H₂⁺ at a bond length of 4 in a spheroidal cavity, lowest πu state: finding a lower bound with a short, complete proof

An electron moves around two fixed nuclei on the z axis: A, of charge 1, at z = −2, and B, of charge 1, at z = 2. Its distances are a from A and b from B. A hard wall confines it to a + b ≤ 6. E is the lowest level with angular momentum 1 about the z axis. In atomic units, without the constant Coulomb energy between A and B,
  H = −∇²/2 + V, with V = −1/a − 1/b.
A large variational calculation gives a computed E, which guides the searches but is not used in the proofs. The task is to prove a lower bound without a basis set, and to find an upper bound.

Use the prolate spheroidal coordinates λ = (a + b)/4 and μ = (a − b)/4, and let p = λ² − μ², so that 1 ≤ λ ≤ 3/2, −1 ≤ μ ≤ 1 and V = −λ/p. The lowest state is unique and has no nodes beyond those that its symmetry forces, so it is χ times a function of λ and μ that is even in μ, where χ = x + iy. As ∇²χ = 0, ∇²(χf) = χΔf, where Δf = ∇²f + 2∇χ·∇f/χ. Then
  |∇λ|² = (λ² − 1)/(4p), |∇μ|² = (1 − μ²)/(4p), ∇λ·∇μ = 0, Δλ = λ/p, Δμ = −μ/p.

The local energy of φ = χ exp(−S) is
  W = Hφ/φ = V + ΔS/2 − |∇S|²/2.
For any state ψ of this form, integration by parts gives ⟨ψ|H − W|ψ⟩ = ∫|∇ψ − ψ∇φ/φ|²/2 ≥ 0, so E ≥ inf W (Barta's inequality). Here S must be finite inside the region. It may have cusps, but no kink across a surface, which would add a delta function to W. To be checked by hand, the proof must be short, so allow at most 20 terms in the numerator of W minus a constant, as one fraction in λ and μ. Limits are for ε → 0⁺. Proved bounds are rounded outwards.

A beam search adds simple terms to S one at a time, within that limit, with constants sized from the variational calculation. At each step it keeps up to three forms of S, judged by their gap to the computed E and the length of the numerator, and in all it tries about 40. The steps below retrace the winning form, and show in hindsight that all but the last fall short of the final bound. Each new term is compared with others that are picked afterwards, from those that do clearly worse, or from the best few of those that are too long for the search.

Start with S = αλ + β ln(1.5 − λ), for which
  W = (α − 2)λ/(2p) − βλ/(2p(1.5 − λ)) − β(λ² − 1)/(8p(1.5 − λ)²) − (α − β/(1.5 − λ))²(λ² − 1)/(8p).
A search over simple configurations finds a few that bound inf W from above.
  At λ = 1.5 − ε, μ = 1 (at the wall, on the axis, 1.0 from B), ε²W tends to C₁ = −β²/8 − β/8, which must not be negative.
  At λ = 1.2, μ = 0 (in the midplane), W is W₁ = −11α²/288 + 55αβ/216 − 275β²/648 + 5α/12 − 1175β/648 − 5/6.
So inf W ≤ W₁ + 2C₁ = −11α²/288 + 55αβ/216 − 437β²/648 + 5α/12 − 1337β/648 − 5/6, which is concave. Whatever the coefficients, that is at most 0.76.

Some candidates for a term γf, with all the coefficients optimized (computed):
  f | terms in the numerator | best γ | inf W
  ln(2 + λ + μ) + ln(2 + λ − μ) | 24 | −4.7 | 0.835
  μ⁴ | 17 | no gain (meaning under about 1% of what is left to gain)
  ln(λ² + μ²) | 22 | 0.75 | 0.765
  μ² | 11 | 0.56 | 0.816
  ln(2 − λ) | 12 | −1.0 | 0.777
Another candidate within the limit, μ²/(1 + λ), does better at this step. But the winning form has f = μ², for which Δf = (1 − 5μ²)/(2p), so that S = αλ + β ln(1.5 − λ) + γμ² and
  W = γ(1 − μ²)/(4p) + (α − 2)λ/(2p) − γμ²/p − γ²μ²(1 − μ²)/(2p) − βλ/(2p(1.5 − λ)) − β(λ² − 1)/(8p(1.5 − λ)²) − (α − β/(1.5 − λ))²(λ² − 1)/(8p).
A search over simple configurations finds a few that bound inf W from above.
  At λ = 1.5 − ε, μ = 1 (at the wall, on the axis, 1.0 from B), ε²W tends to C₁ = −β²/8 − β/8, which must not be negative.
  At λ = 1.2, μ = 0.5 (1.4 from B), W is W₁ = −11α²/238 + 110αβ/357 − 550β²/1071 − 75γ²/952 + 60α/119 − 2350β/1071 − 25γ/476 − 120/119.
  At λ = 1.2, μ = 0 (in the midplane), W is W₂ = −11α²/288 + 55αβ/216 − 275β²/648 + 5α/12 − 1175β/648 + 25γ/144 − 5/6.
So inf W ≤ W₁/2 + W₂/2 + 3C₁ = −2893α²/68544 + 14465αβ/51408 − 130159β²/154224 − 75γ²/1904 + 1315α/2856 − 366859β/154224 + 2075γ/34272 − 1315/1428, which is concave. Whatever the coefficients, that is at most 0.833.

Some candidates for a term δf, with all the coefficients optimized (computed):
  f | terms in the numerator | best δ | inf W
  λ⁴ | 17 | 0.097 | 0.887
  μ²/(0.5 + λ) | 23 | 1.0 | 0.818
  ln(3 − μ²) | 21 | −0.63 | 0.819
  ln(2 − λ) | 17 | −1.1 | 0.883
  λμ² | 15 | no gain
The winning form has f = λ⁴, for which Δf = (7λ⁴ − 3λ²)/p, so that S = αλ + β ln(1.5 − λ) + γμ² + δλ⁴.
The optimum has α ≈ 1.14, β ≈ −0.995, γ ≈ 0.605 and δ ≈ 0.0973. To leave room to round the coefficients, aim for E ≥ 0.886. No short proof of that is found, nor of E ≥ 0.884, so settle for E ≥ 0.88.

Round the coefficients to fractions one at a time, optimizing the rest again. Repeat with larger denominators, and keep the shortest proof found. With S = 1.14λ − 0.99 ln(1.5 − λ) + 0.6μ² + 0.1λ⁴,
  p(V − 0.88) = −λ − 0.88λ² + 0.88μ²
  pΔS/2 = 0.57λ + 0.15λ²(λ² − 1) + 0.2λ⁴ + 0.495λ/(1.5 − λ) + 0.12375(λ² − 1)/(1.5 − λ)² + 0.15 − 0.75μ²
  p|∇S|²/2 = 0.125(1.14 + 0.4λ³ + 0.99/(1.5 − λ))²(λ² − 1) + 0.18μ²(1 − μ²)
The variables separate, as p(W − 0.88) = F + G with
  F = −0.43λ − 0.88λ² + 0.15λ²(λ² − 1) + 0.2λ⁴ + 0.495λ/(1.5 − λ) + 0.12375(λ² − 1)/(1.5 − λ)² − 0.125(1.14 + 0.4λ³ + 0.99/(1.5 − λ))²(λ² − 1)
  G = 0.15 − 0.05μ² + 0.18μ⁴
Numerically, F is lowest near λ = 1.39, at −0.14592, and G near μ = 0.37, at 0.14653. As p > 0, it is enough to prove F ≥ −0.1462 and G ≥ 0.1462.
Clearing the denominators of F,
  N = 5000(3 − 2λ)²(0.1462 + F) = 22329 − 28662λ − 40027λ² + 76690λ³ − 16919λ⁴ − 26820λ⁵ + 16720λ⁶ − 3480λ⁷ − 500λ⁸ + 1200λ⁹ − 400λ¹⁰
Put λ = 3/2 − v/2, with 0 ≤ v ≤ 1. Then
  64N = 1980 − 20196v + 56699v² + 6892v³ − 202676v⁴ + 270540v⁵ − 136370v⁶ + 37140v⁷ − 6200v⁸ + 600v⁹ − 25v¹⁰
    Its terms come closest to cancelling near v = 0.22, so try simple squares, including some that are small there, and choose among them by linear programming:
    = 30v(4 + v²)(4 − 24v + 27v²)² + 45(1 − v²)(6 − 35v + 36v²)² + 1300v³(1 − 4v)²(1 − v) + 90(1 − v²)(2 − 9v)² + 200v⁶(1 − v³)(5 + v²) + v(1 − v)⁶(23 + 952v² + 40v⁴) + v + 2v² + 35v³ + 11v⁴ + 35v⁵ + 48v⁶ + 367v⁷ + 112v⁸ + 48v⁹ + 215v¹⁰ + 160v¹¹
Clearing the denominators of G,
  M = 5000(G − 0.1462) = 19 − 250μ² + 900μ⁴
Using the symmetry, take 0 ≤ μ ≤ 1. Then
  M = 19 − 250μ² + 900μ⁴
    Its terms come closest to cancelling near μ² = 0.15, so try simple squares, including some that are small there, and choose among them by linear programming:
    = 18(1 − 7μ²)² + 1 + 2μ² + 18μ⁴
In the final forms, every term is a product of squares and of factors that are nonnegative in the allowed ranges, so W ≥ 0.88 everywhere, and E ≥ 0.88.

For an upper bound, try ψ = χP, with P equal to (1.5 − λ) times a polynomial. With the parameters optimized (computed), a constant polynomial gives 1.0814. Add up to three more terms, one at a time, for as long as each closes at least 5% of the gap to the computed E and leaves the working short.
For the first of them, seven candidates are tried. The best, and a few of those that do clearly worse, would give:
  λ²: 0.9195
  λ³: 0.9232
  λμ²: 1.0394
  μ⁴: 1.0631
  λ: 0.9170
Keep λ.
The other six are tried for the next term, and are listed in the same way:
  λμ²: 0.9021
  μ⁴: 0.9042
  μ²: 0.8994
  λ²μ²: 0.9051
Keep μ².
The other five are tried for the next term, and are listed in the same way:
  λ²: 0.8984
  λ²μ²: 0.8964
  μ⁴: 0.8993
  λ³: 0.8984
  λμ²: 0.8965
Keep λ²μ².

Take S = 0 and P = (1.5 − λ)(9 − 5λ − 3μ² + λ²μ²). By the variational principle E ≤ ⟨WP² + |∇P|²/2⟩/⟨P²⟩, where ⟨X⟩ is the mean of X with weight |χ|². Here
  W = V + ΔS/2 − |∇S|²/2 = −λ/p
  P² = 729/4 − 891λ/2 + 1629λ²/4 − 243μ²/2 − 165λ³ + 459λμ²/2 + 25λ⁴ − 207λ²μ²/2 + 81μ⁴/4 − 93λ³μ²/2 − 27λμ⁴ + 48λ⁴μ² − 9λ²μ⁴/2 − 10λ⁵μ² + 18λ³μ⁴ − 15λ⁴μ⁴/4 − 3λ⁵μ⁴ + λ⁶μ⁴
  |∇P|²/2 = (−9(121 − 80μ² + 40μ⁴)/8 + 3λ(110 − 23μ² + 30μ⁴)/2 + λ²(689 − 1104μ² + 144μ⁴)/8 − 3λ³(110 − 31μ² + 12μ⁴)/2 + λ⁴(100 + 144μ² − 3μ⁴)/2 − 3λ⁵(12μ² + μ⁴) + λ⁶(4μ² + 5μ⁴)/2)/(4p)
The volume element times |χ|² is proportional to (1 − μ²)(λ² − 1)(λ² − μ²), with μ from 0 to 1 and λ from 1 to 1.5. Every integrand is then a polynomial.
With the exact means, ⟨P²⟩ ≈ 0.22381 and ⟨WP² + |∇P|²/2⟩ ≈ 0.20062, which proves E ≤ 0.8964.

Together, 0.88 ≤ E ≤ 0.8964, a window of 0.0164.